Spectral gap of a quantum graph with nine vertices and 15 wires

The wires are AB, AC, AD, BE, BG, CE, CH, DE, DI, EF, EI, FG, FI, GH, HI of length 1. The Hamiltonian is −d²/dx², with ψ continuous and outgoing slopes that add up to zero at each vertex, so λ₁ = 0. Bound the gap λ₂. Does an extra wire raise it or lower it?

Bounds are rounded outwards (lower ones down, upper ones up). Percentages and ratios come from the printed bounds.

No single cut disconnects the graph, so rearrangement compares it with a ring of the same length 15: λ₂ ≥ 4π²/225 ≥ 0.175.

From above, take ψ linear on each wire, with A = 12, B = 3, C = 6, D = 7, E = 1, F = −9, G = −9, H = −6, I = −4.

wire | ℓ | ∫ψ′² | ∫ψ | ∫ψ²
AB | 1 | 81 | 15/2 | 63
AC | 1 | 36 | 9 | 84
AD | 1 | 25 | 19/2 | 277/3
BE | 1 | 4 | 2 | 13/3
BG | 1 | 144 | −3 | 21
CE | 1 | 25 | 7/2 | 43/3
CH | 1 | 144 | 0 | 12
DE | 1 | 36 | 4 | 19
DI | 1 | 121 | 3/2 | 37/3
EF | 1 | 100 | −4 | 73/3
EI | 1 | 25 | −3/2 | 13/3
FG | 1 | 0 | −9 | 81
FI | 1 | 25 | −13/2 | 133/3
GH | 1 | 9 | −15/2 | 57
HI | 1 | 4 | −5 | 76/3
all | 15 | 779 | 1/2 | 1676/3

With its mean removed, λ₂ ≤ 779/(1676/3 − (1/2)²/15) = 15580/11173 ≤ 1.395.

On all such functions, ∫ψ′² − 1.38∫ψ² has the diagonal (1.62, 1.62, 1.62, 1.62, 2.7, 1.62, 1.62, 1.62, 2.16) and the off-diagonals −1.23 for ℓ = 1. Of its pivots 1.62, 0.686, −0.585, 7.73, 6.54, 1.39, 0.469, 0.436, 0.359, one is negative, so these functions' gap exceeds 1.38. The rest of a general ψ vanishes at the vertices, adds its energy without a cross term, and costs at least π². By Cauchy–Schwarz, 1/λ₂ ≤ 1/1.38 + 1/π², so λ₂ ≥ 1.210. Dividing the wires into equal elements, the same two arguments give:

length | nodes | lower | upper | width/upper | time
1 | 9 | 1.22 | 1.40 | 13% | 2 ms
1/2 | 24 | 1.249 | 1.290 | 3.2% | 2 ms
1/4 | 54 | 1.254 | 1.265 | 0.87% | 4 ms
1/8 | 114 | 1.2561 | 1.2587 | 0.21% | 10 ms

On a wire of length ℓ, a solution of energy k² is fixed by its end values, which allows an exact count. The number of levels below k² is Σ⌊kℓ/π⌋ plus the number of negative Gaussian pivots of the vertex matrix with diagonal Σ cot kℓ and off-diagonals −1/sin kℓ.

Here every kℓ is below π, so only the pivots count.

k | pivots, A to I | count
1.1209 | 1.45, 0.598, −0.615, 6.31, 5.76, 1.23, 0.388, 0.316, 0.0082 | 1
1.121 | 1.45, 0.597, −0.617, 6.30, 5.76, 1.23, 0.387, 0.314, −0.00068 | 2

The count alone gives 1.25641 ≤ λ₂ ≤ 1.25665, and its lower bound is 7.2 times the first one.

An extra wire adds both a connection and some length. The same count is repeated for four of the 36 pairs of vertices, starting where the trial ψ differs most.

added | ℓ | trial ψ at its vertices | new λ₂ ≥ | new λ₂ ≤ | change of midpoint
AF | 1 | 12, −9 | 1.4290 | 1.4291 | +14%
AF | 3 | 12, −9 | 0.88716 | 0.88717 | −29%
AF | 8 | 12, −9 | 0.19415 | 0.19416 | −85%
BG | 1 | 3, −9 | 1.2153 | 1.2154 | −3.3%
BG | 3 | 3, −9 | 0.68785 | 0.68786 | −45%
BG | 8 | 3, −9 | 0.18257 | 0.18258 | −85%
EH | 1 | 1, −6 | 1.2727 | 1.2728 | +1.3%
EH | 3 | 1, −6 | 0.92008 | 0.92009 | −27%
EH | 8 | 1, −6 | 0.19824 | 0.19825 | −84%
FH | 1 | −9, −6 | 1.1471 | 1.1472 | −8.7%
FH | 3 | −9, −6 | 0.74593 | 0.74595 | −41%
FH | 8 | −9, −6 | 0.18912 | 0.18914 | −85%

Among these, the largest rise is 14%, for AF of length 1, and the largest fall is 85%, for BG of length 8.